The vertical singlet–triplet gap of acrylic acid, by partitioning

Acrylic acid, C₃H₄O₂, has the SMILES C=CC(=O)O, whose order numbers its heavy atoms. It is held planar, with these (y, z) in Å: C1 (0.29, −1.56), C2 (−0.46, −0.46), C3 (0.17, 0.88), O4 (1.36, 1.12), O5 (−0.77, 1.86), H on C1 (−0.14, −2.56), H on C1 (1.38, −1.49), H on O5 (−0.28, 2.71). The other hydrogens lie on the outer bisectors, with C–H = 1.09 Å. Ĥ is the Coulomb Hamiltonian of 6 π electrons (32 more are frozen) in 5 orbitals: π₁² π₂² π₃² of Hartree–Fock (RHF) in cc-pVDZ, and the 2 virtual π combinations closest to the STO-3G space. Its rounded integrals define a finite-basis problem, not the continuum one. Energies are in mEh, with totals counted from E(RHF) = −265.678 Eh. The Fock levels are π₁ −625 (48% on O5), π₂ −483 (44% each on O4 and O5), π₃ −398 (47% on C2), π₄ 185 (37% on C1) and π₅ 362. Percentages are uncertified weights of orbitals on atoms and, below, of vectors in excitations i → a of the RHF determinant (only the largest are listed). The active orbitals are then relaxed to minimize the mean energy of the two states below (CASSCF), and keep their names.

Bound G = E(triplet) − E(singlet) between the lowest states of each spin in these orbitals (labels in Cs), from growing sets of perturbatively selected configurations. Bounds are rounded outwards. Widths are taken from the printed bounds; other table entries, intermediate steps and diagnostics use unrounded values.

As an exception, the bounds on G come from the printed bounds on the two energies. The Ritz bound U is rounded up.

Each set starts from the heaviest configuration in its spin's lowest state, as found by an untimed diagonalization. The kept configurations give a Ritz bound U, with residual r. Replacing Ĥ's block among the others by anything smaller gives a lower bound, as a small Schur complement. Two choices are a flat floor q, and a scaled diagonal U + κ(D − U), with D each configuration's mean energy. The best q and κ are found from that whole block, and proved by Cholesky factorizations. For small r, the scaled bound is usually about U − e₂/κ, where e₂ = Σr²/(D − U) is the second-order correction.

The singlet (50 ¹A′ states) starts from RHF's occupations. Its largest second-order terms are 8.85 (π₃² → π₄²), 5.22 (π₂ π₃ → π₄ π₅) and 4.19 (π₃² → π₅²). With a residual norm of 210.43 and q = 286, the flat bound is 144.47 − √(141.53² + 210.43²) ≈ −109.2.
kept | ms | U | ‖r‖ | q | flat bound | e₂ | κ | scaled bound | state that limits κ
1 | 3 | 3.0 | 210 | 286 | −109.2 | 42.1 | 0.43 | −79.1 | 23% π₂ π₃ → π₄²
2 | 3 | −5.7 | 206 | 298 | −115.2 | 37.3 | 0.47 | −79.4 | 26% π₂ π₃ → π₄²
5 | 3 | −19.7 | 182 | 305 | −107.8 | 26.5 | 0.56 | −66.3 | 20% π₂ π₃ → π₄²
9 | 2 | −32.2 | 144 | 311 | −85.5 | 14.9 | 0.60 | −56.7 | 40% π₂ → π₄
15 | 3 | −42.7 | 106 | 357 | −72.2 | 7.48 | 0.63 | −55.2 | 35% π₂ → π₄
22 | 3 | −49.8 | 45.3 | 540 | −53.6 | 1.28 | 0.71 | −51.7 | 18% π₁ π₂ π₃ → π₄² π₅
With 15 kept, the scaled bound is 3.9 under the uncertified −51.298, and the flat one 21. Plain U − e₂ is no bound: with 1 kept it gives −39.1, above that −51.298.

The triplet (45 ³A′ states) starts from π₃ → π₄. Its largest second-order terms are 90.5 (π₃ → π₅), 12.0 (π₂ → π₅) and 4.50 (π₁ → π₅). With a residual norm of 218.79 and q = 227, the flat bound is 217.42 − √(9.58² + 218.79²) ≈ −1.6.
kept | ms | U | ‖r‖ | q | flat bound | e₂ | κ | scaled bound | state that limits κ
1 | 2 | 207.9 | 219 | 227 | −1.6 | 131 | 0.09 | 11.1 | 64% π₂ → π₄
2 | 3 | 138.0 | 183 | 255 | 3.2 | 39.0 | 0.38 | 58.9 | 51% π₂ → π₄
4 | 3 | 130.5 | 175 | 406 | 45.0 | 29.3 | 0.47 | 74.8 | 22% π₂ π₃ → π₄²
8 | 2 | 117.1 | 138 | 431 | 63.1 | 16.7 | 0.49 | 83.6 | 26% π₂ π₃ → π₄²
14 | 2 | 111.3 | 114 | 432 | 69.1 | 12.3 | 0.50 | 85.6 | 26% π₂ π₃ → π₄²
20 | 2 | 105.1 | 85.0 | 606 | 89.5 | 6.23 | 0.65 | 95.0 | 27% π₁ π₃ → π₄ π₅
With 14 kept, the scaled bound is 13 under the uncertified 98.468, and the flat one 29. Plain U − e₂ is no bound: with 2 kept it gives 99.0, above that 98.468. Ignoring the signs outside the kept 14, as Gershgorin's discs do, would cut κ from 0.50 to 0.18.

Row by row, with the better lower bound, G lies in [8.1, 287.0], [64.6, 217.4], [94.5, 196.8], [115.8, 173.8], [128.3, 166.5] and [144.8, 156.8]. The last is [3.94, 4.27] eV, with a width of 8.0% of the uncertified |G| = 149.8 mEh. In this space the singlet is lower, as row 1 is the first to show.

Varying C2–C3 (moving its two sides rigidly), with new orbitals and about 45% kept:
C2–C3 | singlet | energy | triplet | energy | G
1.30 Å | ¹A′, 92% RHF's occupations | [−21.7, −19.6] | ³A′, 86% π₃ → π₄ | [111.7, 123.4] | [131.3, 145.1]
1.48 Å | ¹A′, 93% RHF's occupations | [−51.7, −49.8] | ³A′, 76% π₃ → π₄ | [95.0, 105.1] | [144.8, 156.8]
1.60 Å | ¹A′, 93% RHF's occupations | [−44.0, −42.1] | ³A′, 69% π₃ → π₄ | [108.5, 116.7] | [150.6, 160.7]
1.80 Å | ¹A′, 93% RHF's occupations | [−11.3, −9.5] | ³A′, 57% π₃ → π₄ | [147.2, 151.9] | [156.7, 163.2]